N-representability conditions along a potential curve: starting from two N–H σ bonds and one lone pair of the molecule [NH2][GeH]([NH2])[F] with its N3–H8 and N3–H9 bonds stretched to 1.15 Å

We compare three geometries.
A. The molecule FGeH₅N₂ (SMILES [NH2][GeH]([NH2])[F], with its heavy atoms numbered from the left), with its N3–H8 and N3–H9 bonds stretched from 1.01 to 1.15 Å.
B. The molecule FGeH₅N₂, with its N3–H8 and N3–H9 bonds stretched from 1.01 to 1.65 Å.
C. The molecule FGeH₅N₂, with its N3–H8 and N3–H9 bonds stretched from 1.01 to 1.95 Å.

We keep 6 electrons in 5 atom-centred combinations of RHF/def2-SVP orbitals, and freeze the other 54. They are 1 = sp(N3→H8), 2 = s(H8), 3 = sp(N3→H9), 4 = s(H9), 5 = sp(N3). At B, 1 = p(N3→H8) and 3 = p(N3→H9). At C, 1 = p(N3→H8) and 3 = p(N3→H9).

H = Σ h_pq E_pq + ½ Σ (pq|rs)(E_pq E_rs − δ_qr E_ps), where E_pq = a_p†a_q + b_p†b_q, and a and b annihilate up and down electrons. Our bounds are for this finite model, defined by these rounded integrals, with h_pq = h_qp, (pq|rs) = (qp|rs) = (rs|pq) and all others zero. Repulsion integrals under 8 were replaced by their mean field. All energies are in millihartree. H leaves out the nuclear repulsion and the frozen electrons' energy, which change with the geometry, so only the gaps can be compared between geometries. Each integral is given at A/B/C.
h11 = −3418/−2971/−2825, h22 = −2271/−1880/−1709, h33 = −3414/−2964/−2819, h44 = −2265/−1872/−1705, h55 = −3063/−2992/−2985, h12 = −303/−72/−18, h13 = −136/−15/−7, h14 = −68/1/5, h15 = −116/−110/−74, h23 = −70/−3/−1, h24 = −44/−8/−1, h25 = −62/−31/−18, h34 = −303/−72/−8, h35 = −114/−107/−73, h45 = −60/−29/−16
(11|11) = 881/734/689, (11|22) = 484/352/299, (11|33) = 715/637/610, (11|44) = 374/294/259, (11|55) = 624/609/609, (22|22) = 764/676/637, (22|33) = 374/294/259, (22|44) = 256/193/167, (22|55) = 356/289/260, (33|33) = 880/731/685, (33|44) = 484/351/299, (33|55) = 623/607/607, (44|44) = 766/678/639, (44|55) = 356/289/260, (55|55) = 657/721/747
(12|12) = 15/9/8, (13|13) = 68/45/37, (15|15) = 55/61/70, (34|34) = 15/9/0, (35|35) = 55/61/69
(11|12) = 0/−24/−25, (11|13) = 30/0/0, (11|14) = 17/0/0, (11|15) = 34/36/26, (11|34) = −26/−25/−22, (11|45) = 11/0/0, (22|12) = 20/−9/−17, (22|13) = 20/0/0, (22|14) = 12/0/0, (22|15) = 22/32/31, (22|23) = −13/0/0, (22|25) = −15/0/0, (22|35) = −9/0/0, (33|12) = −26/−25/−23, (33|13) = 30/0/0, (33|23) = 18/0/0, (33|25) = 11/0/0, (33|34) = 0/−23/−24, (33|35) = 32/35/25, (44|13) = 20/0/0, (44|14) = −13/0/0, (44|15) = −9/0/0, (44|23) = 12/0/0, (44|34) = 21/−8/−17, (44|35) = 21/31/30, (44|45) = −16/0/0, (55|12) = −17/−23/−23, (55|13) = −9/−12/−11, (55|14) = 12/0/0, (55|15) = 30/16/0, (55|23) = 12/0/0, (55|25) = 13/0/0, (55|34) = −16/−22/−23, (55|35) = 28/15/0, (55|45) = 13/0/0
(13|15) = 0/9/0, (13|35) = 0/9/0

We want one set of conditions that bounds the energy E of the lowest singlet well at all three geometries. Which are needed where? The variational 2-RDM (two-electron reduced density matrix) lower bound, or bootstrap, is a semidefinite program. Its unknowns are the one- and two-body moments (expectation values), and it minimizes ⟨H⟩ under conditions that the true state meets. The moments that it finds, the minimizer, need not be those of any state. They can be taken real, and averaged over spin rotations. We start with the sum rules ⟨N⟩ = 6, ⟨E_pq N⟩ = 6⟨E_pq⟩ and ⟨S²⟩ = 0, and with ⟨O†O⟩ ≥ 0 for every O that removes two electrons (the P condition), adds two (Q) or moves one (G). At each step we try further conditions, going on to larger ones, up to a limit, if none gains much. We shortlist them by their results, and from that list keep the cheapest that lowers the largest gap at least two thirds as much as the best.

For orbital 1, say, n1 = E11, m1 = 2 − n1, q1 = n1 − 1, S1 is its spin, and s1 projects on single occupation. Numbers are computed in floating point unless they are called proved. Proved bounds are rounded outwards. Unproved energies and gains can be off by 1 in their last digit, as we round them so that they add up. Working uses the printed numbers, an expectation value given without working uses the unrounded moments, and a 0 may be a small number rounded.

The upper bounds come from trial states. Their main configurations are given as the number of electrons in each orbital, with their weights rounded down.
At A, the lowest singlet eigenvector is at −11512.039, with 11112 34.0%, 11202 18.3%, 20112 18.0%, 20202 7.9%, 02112 6.1%, 11022 6.0%.
At B, the lowest singlet eigenvector is at −9762.216, with 11112 51.4%, 11202 14.0%, 20112 13.8%, 02112 5.8%, 11022 5.5%, 20202 2.8%.
At C, the lowest singlet eigenvector is at −9263.872, with 11112 66.2%, 20112 9.9%, 11202 8.9%, 02112 5.1%, 11022 4.4%, 02202 1.3%.

Step 1. P, Q and G leave gaps of 1.625, 3.658 and 5.199.

We look at A. We show a few of the moments, rounded, in units of 10⁻⁴. We mostly pick ones that differ a lot from the trial state's, or that a test below depends on.
moment | meaning | trial state | minimizer
S1·S3 | spin correlation of sp(N3→H8) and sp(N3→H9) | 135 | 191
S1·S4 | spin correlation of sp(N3→H8) and s(H9) | −144 | −191
S2·S3 | spin correlation of s(H8) and sp(N3→H9) | −144 | −191
S2·S4 | spin correlation of s(H8) and s(H9) | 133 | 185
S3·S4 | spin correlation of sp(N3→H9) and s(H9) | −4365 | −4394
E15² | a pair from sp(N3) to sp(N3→H8) | −95 | −131
E35² | a pair from sp(N3) to sp(N3→H9) | −94 | −130
Against the trial state, the minimizer changes the terms of H that move no electrons by −2.74. Among the others, it saves most on moving a pair from sp(N3) to sp(N3→H8) (−0.20), then a pair from sp(N3) to sp(N3→H9) (−0.20), then an electron from sp(N3) to sp(N3→H9) (−0.07).

To find the numbered tests, we scan thousands of simple inequalities at the minimizer, and pick a few that it breaks, favouring short ones with a large estimated gain.

Erdahl's T2 condition is ⟨O†O + OO†⟩ ≥ 0 for any sum O of products of a creator followed by two annihilators. The three-body terms cancel.
(1) This tests the amplitude for moving two electrons from s(H8) and sp(N3→H9) to sp(N3→H8) and s(H9) with the T2 operators u = E13a4, v = E14a3 and w = E24a4, writing (u,v) for ⟨u†v + vu†⟩.
(u,u) = ⟨½ − ½ q1q3 − ½ q1q4 + ½ q3q4 − 2 S1·S3⟩ = 5000 − ½(20) − ½(−21) + ½(−4127) − 2(191) = 2555
(v,v) = ⟨½ − ½ q1q3 − ½ q1q4 + ½ q3q4 − 2 S1·S4⟩ = 5000 − ½(20) − ½(−21) + ½(−4127) − 2(−191) = 3319
(w,w) = ⟨½ − ½ s4 − ½ q2q4⟩ = 5000 − ½(5867) − ½(23) = 2055
(u,v) = ⟨−¼ + ¼ q1q3 + ¼ q1q4 − ¼ q3q4 + S1·S3 + S1·S4 − S3·S4⟩ = −2500 + ¼(20) + ¼(−21) − ¼(−4127) + 191 + (−191) − (−4394) = 2925.5
(u,w) = ⟨½ E42E13⟩ = ½(−4597) = −2298.5
(v,w) = ⟨−½ E12E43 − ½ E42E13⟩ = −½(9714) − ½(−4597) = −2558.5
For O = 2u − v + w, (O,O) = 4(2555) + 3319 + 2055 − 4(2925.5) + 4(−2298.5) − 2(−2558.5) = −185, which is impossible. The trial state gives 79.

We look at B.
moment | meaning | trial state | minimizer
S1·S3 | spin correlation of p(N3→H8) and p(N3→H9) | 345 | 497
S2·S4 | spin correlation of s(H8) and s(H9) | 319 | 457
E15² | a pair from sp(N3) to p(N3→H8) | −115 | −191
E35² | a pair from sp(N3) to p(N3→H9) | −106 | −178
E42E13 | electrons from s(H8) to s(H9) and from p(N3→H9) to p(N3→H8) | −3966 | −4126
Against the trial state, the minimizer changes the terms of H that move no electrons by −4.95. Among the others, it saves most on moving a pair from sp(N3) to p(N3→H8) (−0.46), then a pair from sp(N3) to p(N3→H9) (−0.44), then a pair from p(N3→H8) to p(N3→H9) (−0.21).

(2) This tests the amplitude for moving two electrons from s(H8) and p(N3→H9) to p(N3→H8) and s(H9) with the T2 operators u = E31a2, v = E42a2 and w = E32a1.
(u,u) = ⟨½ + ½ q1q2 − ½ q1q3 − ½ q2q3 − 2 S1·S3⟩ = 2645
(v,v) = ⟨½ − ½ s2 − ½ q2q4⟩ = 1531
(w,w) = ⟨½ + ½ q1q2 − ½ q1q3 − ½ q2q3 − 2 S2·S3⟩ = 4644
(u,v) = ⟨½ E42E13⟩ = −2063
(u,w) = ⟨−¼ − ¼ q1q2 + ¼ q1q3 + ¼ q2q3 − S1·S2 + S1·S3 + S2·S3⟩ = 3537
(v,w) = ⟨−½ E12E43 − ½ E42E13⟩ = −2436
For O = 7u + 6v − 2w, (O,O) = 49(2645) + 36(1531) + 4(4644) + 84(−2063) − 28(3537) − 24(−2436) = −10567, which is impossible. The trial state gives 8252.

We look at C.
moment | meaning | trial state | minimizer
S1·S3 | spin correlation of p(N3→H8) and p(N3→H9) | 660 | 893
S2·S4 | spin correlation of s(H8) and s(H9) | 608 | 804
S3·S4 | spin correlation of p(N3→H9) and s(H9) | −6009 | −6111
E15² | a pair from sp(N3) to p(N3→H8) | −115 | −186
E42E13 | electrons from s(H8) to s(H9) and from p(N3→H9) to p(N3→H8) | −2926 | −3304
Against the trial state, the minimizer changes the terms of H that move no electrons by −4.93. Among the others, it saves most on moving a pair from sp(N3) to p(N3→H8) (−0.50), then a pair from sp(N3) to p(N3→H9) (−0.46), then a pair from p(N3→H8) to p(N3→H9) (−0.29).

(3) This tests the amplitude for moving two electrons from s(H8) and p(N3→H9) to p(N3→H8) and s(H9) with the T2 operators u = E13a4, v = E24a4 and w = E14a3.
(u,u) = ⟨½ − ½ q1q3 − ½ q1q4 + ½ q3q4 − 2 S1·S3⟩ = 2418
(v,v) = ⟨½ − ½ s4 − ½ q2q4⟩ = 968
(w,w) = ⟨½ − ½ q1q3 − ½ q1q4 + ½ q3q4 − 2 S1·S4⟩ = 6011
(u,v) = ⟨½ E42E13⟩ = −1652
(u,w) = ⟨−¼ + ¼ q1q3 + ¼ q1q4 − ¼ q3q4 + S1·S3 + S1·S4 − S3·S4⟩ = 3999
(v,w) = ⟨−½ E12E43 − ½ E42E13⟩ = −2036
For O = 4u + 4v − w, (O,O) = 16(2418) + 16(968) + 6011 + 32(−1652) − 8(3999) − 8(−2036) = −8381, which is impossible. The trial state gives 4341. Mixing in 8381/12722 ≈ 66% of the trial state would repair it, so alone it can close at most that much of the gap.

(4) W = 5 S3·S4 − 3 S1·S3 vanishes unless p(N3→H9) has an unpaired electron. If only orbital 4 has one too, W ≥ −15/4, and if only 1 has, W ≥ −¾. If both have, W is ½ in the quartet and −4 or 3 in the doublets. So W ≥ −4 s3.
⟨4 s3 + 5 S3·S4 − 3 S1·S3⟩ = 4(8155) + 5(−6111) − 3(893) = −614, which is impossible. The trial state gives 661.

T2′ extends T2 by letting each of its two squares add its own single annihilators, on any of the same orbitals, to O. Braces limit O to some orbitals. Three sets in braces give the orbitals for each of O's three factors. Doublet or quartet limits O to that spin.
A condition's cost is its number of Lagrange multipliers: one for an equation or inequality, and r(r + 1)/2 for each spin block with r rows, which makes 1000 for P, Q and G. Its gain is the rise in the bound when we add it and solve again.
To search for good orbitals for a type of condition, we estimate the gains of many choices at one geometry, solve with up to three of the most promising, and list the best at that geometry. Other candidates may just take the orbitals of a numbered test. In all we solve with 17 conditions, and list 10.
condition | cost | gain at A | gain at B | gain at C | largest gap
(3) alone | 1 | 0.000 | 0.436 | 1.044 | 4.155
(2) with any coefficients | 6 | 0.174 | 0.516 | 1.148 | 4.051
T2 on {1,2}†{4}{3,4} | 24 | 0.193 | 0.548 | 1.298 | 3.901
T2 on {3,4} | 39 | 0.000 | 0.000 | 0.007 | 5.192
(4) for every choice of orbitals | 60 | 0.000 | 0.000 | 0.408 | 4.791
T2′ on {1,2} | 81 | 0.000 | 0.000 | 0.000 | 5.199
doublet T2 on {3,4}†{1,2}{2,4} | 105 | 0.283 | 1.271 | 2.072 | 3.127
(1) for every choice of orbitals | 120 | 0.187 | 0.459 | 1.013 | 4.186
(2) for every choice of orbitals | 120 | 0.065 | 0.470 | 1.023 | 4.176
T2′ on {1,3,4}†{1,2}{1,2} | 216 | 0.351 | 1.189 | 2.175 | 3.024
We keep doublet T2 on {3,4}†{1,2}{2,4}, and the gaps become 1.342, 2.387 and 3.127.

Step 2. The largest gap is at C.
moment | meaning | trial state | minimizer
m5 | holes in sp(N3) | 32 | 76
q1q3 | excess electrons in p(N3→H8) times excess electrons in p(N3→H9) | −223 | −344
q1q4 | excess electrons in p(N3→H8) times excess electrons in s(H9) | 140 | 252
E31 | an electron from p(N3→H8) to p(N3→H9) | 854 | 959
E15² | a pair from sp(N3) to p(N3→H8) | −115 | −200

T1 is like T2, but for products of three annihilators. We can ask that a few orbitals have a positive reduced density matrix, with only the electron numbers and spins that the other orbitals can complete. Its higher moments are new unknowns, shared with any other condition on those orbitals.
We solve with 16 conditions, and list 6.
condition | cost | gain at A | gain at B | gain at C | largest gap
T2 on {3,5} | 39 | 0.000 | 0.005 | 0.000 | 3.127
T2′ on {3,5} | 81 | 0.000 | 0.006 | 0.001 | 3.126
density matrices of {1,3,4} and {2,3,4} | 182 | 0.530 | 0.588 | 0.766 | 2.361
T2′ on {1,2,4}†{3,4}{3,4} | 216 | 0.154 | 0.138 | 0.322 | 2.805
T1 on {1,2,3,4} | 220 | 0.541 | 0.579 | 1.148 | 1.979
T2′ on {1,4,5}†{2}{1,4} | 231 | 0.021 | 0.068 | 0.084 | 3.043
We keep the density matrices of {1,3,4} and {2,3,4}, and the gaps become 0.812, 1.799 and 2.361.

Step 3. The largest gap is at C.
moment | meaning | trial state | minimizer
m5 | holes in sp(N3) | 32 | 72
q2 | excess electrons in s(H8) | −576 | −516
q1q4 | excess electrons in p(N3→H8) times excess electrons in s(H9) | 140 | 217
E15² | a pair from sp(N3) to p(N3→H8) | −115 | −188
E35² | a pair from sp(N3) to p(N3→H9) | −96 | −171

We solve with 8 conditions, and list 3.
condition | cost | gain at A | gain at B | gain at C | largest gap
T2 on {1,2} | 39 | 0.000 | 0.000 | 0.000 | 2.361
density matrices of {1,2,3} and {1,2,4} | 182 | 0.496 | 0.876 | 1.497 | 0.923
T1 on {1,2,3,4} | 220 | 0.246 | 0.429 | 0.863 | 1.498
We keep the density matrices of {1,2,3} and {1,2,4}, and the gaps become 0.316, 0.923 and 0.864.

Step 4. The largest gap is at B.
moment | meaning | trial state | minimizer
m5 | holes in sp(N3) | 20 | 51
q1m5 | excess electrons in p(N3→H8) times holes in sp(N3) | 10 | 29
q3m5 | excess electrons in p(N3→H9) times holes in sp(N3) | 10 | 29
E25 | an electron from sp(N3) to s(H8) | 125 | 188
E45 | an electron from sp(N3) to s(H9) | 107 | 170

We solve with 29 conditions, and list 11.
condition | cost | gain at A | gain at B | gain at C | largest gap
T1 on {1,2,3} | 37 | 0.000 | 0.000 | 0.000 | 0.923
T2 on {1,2} | 39 | 0.000 | 0.000 | 0.000 | 0.923
doublet T2 on {3,4}†{1,2}{1,2,3} | 136 | 0.002 | 0.007 | 0.004 | 0.916
doublet T2 on {1,2,3,4,5}†{3,4}{3,4} | 210 | 0.002 | 0.004 | 0.002 | 0.919
T1 on {1,2,3,5} | 220 | 0.010 | 0.153 | 0.184 | 0.770
T2 on {1,2,3} | 423 | 0.000 | 0.000 | 0.000 | 0.923
T1 on {3,4}{2,4,5}{1,2,3,5} | 480 | 0.089 | 0.273 | 0.225 | 0.650
T2′ on {1,2,4}†{3,4}{1,3,4} | 573 | 0.009 | 0.023 | 0.005 | 0.900
T2′ on {1,2,3} | 606 | 0.000 | 0.000 | 0.000 | 0.923
all of T1 | 875 | 0.188 | 0.520 | 0.500 | 0.403
T2′ on {2,3,4,5}†{1,4}{1,3,4} | 981 | 0.036 | 0.097 | 0.042 | 0.826
We keep all of T1, and the gaps become 0.128, 0.403 and 0.364.

The non-parallelity error, the largest gap less the smallest, has gone from 3.574 to 0.275. For comparison, P, Q and G would leave 0.267, 0.763 and 0.996 with all of T1 at a cost of 875, or 0.016, 0.178 and 0.270 with all of T2′ at a cost of 10455.

For the conditions that we kept, the Lagrange multipliers write H as a constant plus terms with nonnegative expectation values (a sum-of-squares certificate, too long to print). Rounding them and the trial states, checking in exact arithmetic and rounding the result outwards proves −11512.167 ≤ E(A) ≤ −11512.038, −9762.619 ≤ E(B) ≤ −9762.215 and −9264.237 ≤ E(C) ≤ −9263.872.
Evaluating the certificate in the trial state shows where the remaining gap at B is, rounded so as to add up: 0.013 in P, 0.055 in Q, 0.101 in G, 0.059 in the density matrices of {1,3,4} and {2,3,4}, 0.059 in the density matrices of {1,2,3} and {1,2,4} and 0.116 in all of T1. The other condition has under 0.001.